Two-electron density-matrix bounds for quartet MoF at 2.2 Å, (11e, 9o)

The bond is stretched from 1.84 to 2.2 Å. H is the Coulomb Hamiltonian of 11 electrons in the 9 natural orbitals of a ⁴B₁ CASSCF/def2-TZVP (core potential on Mo) solution, with 6 inner orbitals (4 a₁, 1 b₁, 1 b₂) kept full. This finite model is defined by its integrals in double precision, and its lower bounds say nothing about the continuum.

Orbitals (C2v labels; main atomic weights; outer means beyond the valence shells):
1 (a₁): F 2sσ
2 (b₂), 3 (b₁): F 2pπ
4 (a₁): F 2pσ
5 (b₂): Mo 4dπ
6 (a₁): on Mo; Mo 4d 84%, Mo 5s 15%
7 (a₂): Mo 4dδ
8 (a₁): partly outer F pσ
9 (b₁): outer F pπ

The determinant Φ with occupations |222211100⟩ and unpaired spins up lies at −166.9486 hartree. E is H's lowest quartet eigenvalue, in millihartree (mEh) from there, and −E will be called the correlation energy. How closely does each positivity condition bound E, and what does it forbid?

Energy bounds are rounded outwards (lower ones down, upper ones up). The gaps and percentages that follow come from the printed numbers, and are rounded down where marked ≥.

⟨H⟩ is linear in the one- and two-electron density matrices (the moments), so its minimum under conditions that every state obeys is a lower bound, here certified in interval arithmetic. The minimizing moments are called the optimum. With annihilators a, occupations n = a†a and their total N, ⟨B†B⟩ ≥ 0 for any linear combination B of monomials aa (D), a†a† (Q) or a†a (G). For aaa (T1) or a†aa (T2), the three-electron terms cancel in ⟨B†B + BB†⟩ ≥ 0. T2′ is ⟨B†B + CC†⟩ ≥ 0, where C is of type a†aa and B adds single annihilators to it. The moments are averaged over the quartet (Ψ's below, too), and obey the sum rules ⟨S²⟩ = 15/4 and ⟨X(N − 11)⟩ = 0 for X = 1 or a†a. So the 11 electrons form 16 singlet and 39 triplet pairs, and the 7 holes 6 and 15. The 498 distinct moments fill blocks of these sizes.
operators | A₁ | A₂ | B₁ | B₂
D, Q, spin 0 | 17 | 8 | 10 | 10
D, Q, spin 1 | 8 | 8 | 10 | 10
G, spin 0 | 25 | 16 | 20 | 20
G, spin 1 | 25 | 16 | 20 | 20
T1, spin 1/2 | 64 | 56 | 60 | 60
T1, spin 3/2 | 16 | 24 | 22 | 22
T2, spin 1/2 | 196 | 169 | 182 | 182
T2, spin 3/2 | 80 | 80 | 82 | 82

H couples Φ by V = 287 mEh to a function with occupations |221111111⟩ that lies Δ = 2473 above it, so those two alone reach about Δ/2 − √(V² + Δ²/4) = −33. Full CI (950 ⁴B₁ functions) gives a state Ψ with the leading weights |222211100⟩ 0.977, |221111111⟩ 0.0098, |222011120⟩ 0.0068, |220211102⟩ 0.0047, |212121110⟩ 0.00056, |211221101⟩ 0.00032 and occupations 2.000, 1.999, 1.980, 1.975, 1.001, 1.000, 1.000, 0.025, 0.021. Ψ proves E ≤ −62.2159 and is numerically exact, so a lower bound's gap to that is its own slack. Among cheaper upper bounds, CISD (131 functions) gives −60.96, CISDT (467 functions) gives −61.43 and CISDTQ (818 functions) gives −62.2061, with excitations counted by orbital occupations.

In the ladder, Pauli caps each spin orbital at one electron. An eigenvalue is the least value of a condition's mean square over B with coefficients of norm 1, and the last column has those below −10⁻⁵ of the next two conditions, at each optimum.
conditions | E ≥ | gap | gap over −E | seconds | eigenvalues
D | −12174 | 12111.7841 | 19467% | 0.1 | Q −4.5, G −25
D+Pauli | −10320 | 10257.7841 | 16487% | 0.1 | Q −1.0, G −8.8
DQ | −1249 | 1186.7841 | 1908% | 0.2 | G −2.2, T1 −0.50
DG | −80.47 | 18.2541 | 29% | 0.3 | Q −0.15, T1 −0.15
DQG | −66.23 | 4.0141 | 6.5% | 0.4 | T1 −0.0084, T2 −0.010
DQG+T1 | −63.877 | 1.6611 | 2.7% | 1 | T2 −0.00058, T2′ −0.00087
DQG+T2 | −62.681 | 0.4651 | 0.75% | 6.4 | T1 −0.00011, T2′ −0.00026
DQG+T1+T2 | −62.665 | 0.4491 | 0.72% | 7.3 | T2′ −0.00025
DQG+T1+T2′ | −62.4107 | 0.1948 | 0.31% | 7.0 | –

D alone lets orbital 1 [F 2sσ] hold 5.47 electrons, and Pauli closes 15% of the D gap.

The D+Pauli optimum violates Q, for example on orbital 7 [Mo 4dδ]. For B = a†₇↑a†₇↓, B†B = (1−n₇↑)(1−n₇↓) = 1 − n₇↑ − n₇↓ + n₇↑n₇↓ has the rounded mean 0.000 in Ψ, but −1.000 in that optimum. In all, Q closes 88% of the D+Pauli gap. Imposing this inequality alone gives E ≥ −10111, or 2.3% of the gain from Q.

The DQ optimum violates G, for example on orbitals 5 [Mo 4dπ] and 9 [outer F pπ]. For B = a†₅↑a₉↓, B†B = (1−n₅↑)n₉↓ = n₉↓ − n₅↑n₉↓ has the mean 0.005 in Ψ, but −0.636 in that optimum. In all, G closes 99.7% of the DQ gap. Imposing this inequality alone gives E ≥ −1247, or 0.2% of the gain from G. All of G on these 2 orbitals gives E ≥ −1247, or 0.2% of that gain.

The DG optimum violates Q, for example on orbitals 4 [F 2pσ] and 6 [on Mo]. Take B₁ = a†₄↑a†₄↓ and B₂ = a†₆↑a†₆↓.
rounded mean of | Ψ | DG
B₁†B₁ = (1−n₄↑)(1−n₄↓) = 1 − n₄↑ − n₄↓ + n₄↑n₄↓ | 0.007 | −0.001
B₂†B₂ = (1−n₆↑)(1−n₆↓) = 1 − n₆↑ − n₆↓ + n₆↑n₆↓ | 0.000 | −0.018
B₁†B₂ = a₄↓a₄↑a†₆↑a†₆↓ = a†₆↑a†₆↓a₄↓a₄↑ | 0.000 | −0.066
The last column's −0.018 for B₂ is already impossible, and the cross term makes it worse. For B = B₁ + B₂, ⟨B†B⟩ = −0.001 − 0.018 − 2×0.066 = −0.151, against 0.007 in Ψ. In all, Q closes 78% of the DG gap. Imposing this 2×2 block alone gives E ≥ −79.95, or 3.7% of the gain from Q. All of Q on these 2 orbitals gives E ≥ −79.95, or 3.7% of that gain.

The DQG optimum violates T1, for example on orbitals 5 [Mo 4dπ] and 8 [partly outer F pσ]. For B = a₈↑a₅↓a₅↑ (braces are anticommutators), {B†, B} = n₅↑n₅↓n₈↑ + (1−n₅↑)(1−n₅↓)(1−n₈↑) = 1 − n₅↑ − n₅↓ − n₈↑ + n₅↑n₅↓ + n₅↑n₈↑ + n₅↓n₈↑ has the rounded mean 0.000 in Ψ, but −0.005 in that optimum. In all, T1 closes 59% of the DQG gap. Imposing this inequality alone gives E ≥ −66.19, or 1.7% of the gain from T1. All of T1 on these 2 orbitals gives E ≥ −66.19, or 1.7% of that gain.

T2 closes 88% of the DQG gap. Its eigenvalue −0.010 at that optimum belongs to B = 0.62 a†₈↓a₈↑a₇↓ − 0.42 a†₄↓a₇↓a₄↑ + 0.31 n₈↑a₇↑ − 0.31 n₈↓a₇↑ + 0.23 n₇↓a₇↑ + …

The DQG+T1 optimum violates T2, for example on orbitals 2 [F 2pπ] and 7 [Mo 4dδ]. For B = a†₂↓a₇↓a₇↑, {B†, B} = (1−n₂↓)n₇↑n₇↓ + n₂↓(1−n₇↑)(1−n₇↓) = n₂↓ − n₂↓n₇↑ − n₂↓n₇↓ + n₇↑n₇↓ has the rounded mean 0.0000 in Ψ, but −0.0004 in that optimum. In all, T2 closes 73% of the DQG+T1 gap. Imposing this inequality alone gives E ≥ −63.872, or 0.4% of the gain from T2. All of T2 on these 2 orbitals gives E ≥ −63.872, or 0.4% of that gain.

T2′ closes 57% of the DQG+T1+T2 gap. Its eigenvalue −0.00025 at that optimum belongs to B = 0.94 a₈↑ − 0.11 n₄↑a₈↑ − 0.10 n₈↓a₈↑ + …

The optima's moments, here and above, are uncertified. In this selection, n with no arrow counts both spins, and S is an orbital's spin.
rounded mean of | Ψ | DQG+T1+T2′ | DQG+T1 | DQG | DQ
n₁ | 2.000 | 2.000 | 1.999 | 1.999 | 1.997
n₂ | 1.999 | 1.999 | 1.998 | 1.997 | 1.106
n₃ | 1.980 | 1.979 | 1.978 | 1.976 | 1.364
n₄ | 1.975 | 1.975 | 1.974 | 1.971 | 1.619
n₅ | 1.001 | 1.001 | 1.001 | 1.004 | 1.000
n₆ | 1.000 | 1.000 | 1.001 | 1.003 | 1.009
n₇ | 1.000 | 1.000 | 1.001 | 1.001 | 1.000
n₈ | 0.025 | 0.026 | 0.026 | 0.027 | 0.988
n₉ | 0.021 | 0.021 | 0.022 | 0.022 | 0.917
a†₈↑a†₈↓a₄↓a₄↑ | −0.083 | −0.083 | −0.083 | −0.084 | −0.036
a†₉↑a†₉↓a₃↓a₃↑ | −0.069 | −0.070 | −0.070 | −0.073 | −0.027
a†₈↑a†₈↓a₃↓a₃↑ | −0.011 | −0.011 | −0.008 | −0.014 | −0.003
S₆·S₇ | 0.250 | 0.250 | 0.250 | 0.249 | −0.002
S₅·S₆ | 0.250 | 0.250 | 0.249 | 0.247 | 0.000

So −62.4107 ≤ E ≤ −62.2159. CISD provably holds at least 60.96/66.23 ≥ 92.0% of the correlation energy by DQG, and 60.96/62.4107 ≥ 97.6% by DQG+T1+T2′.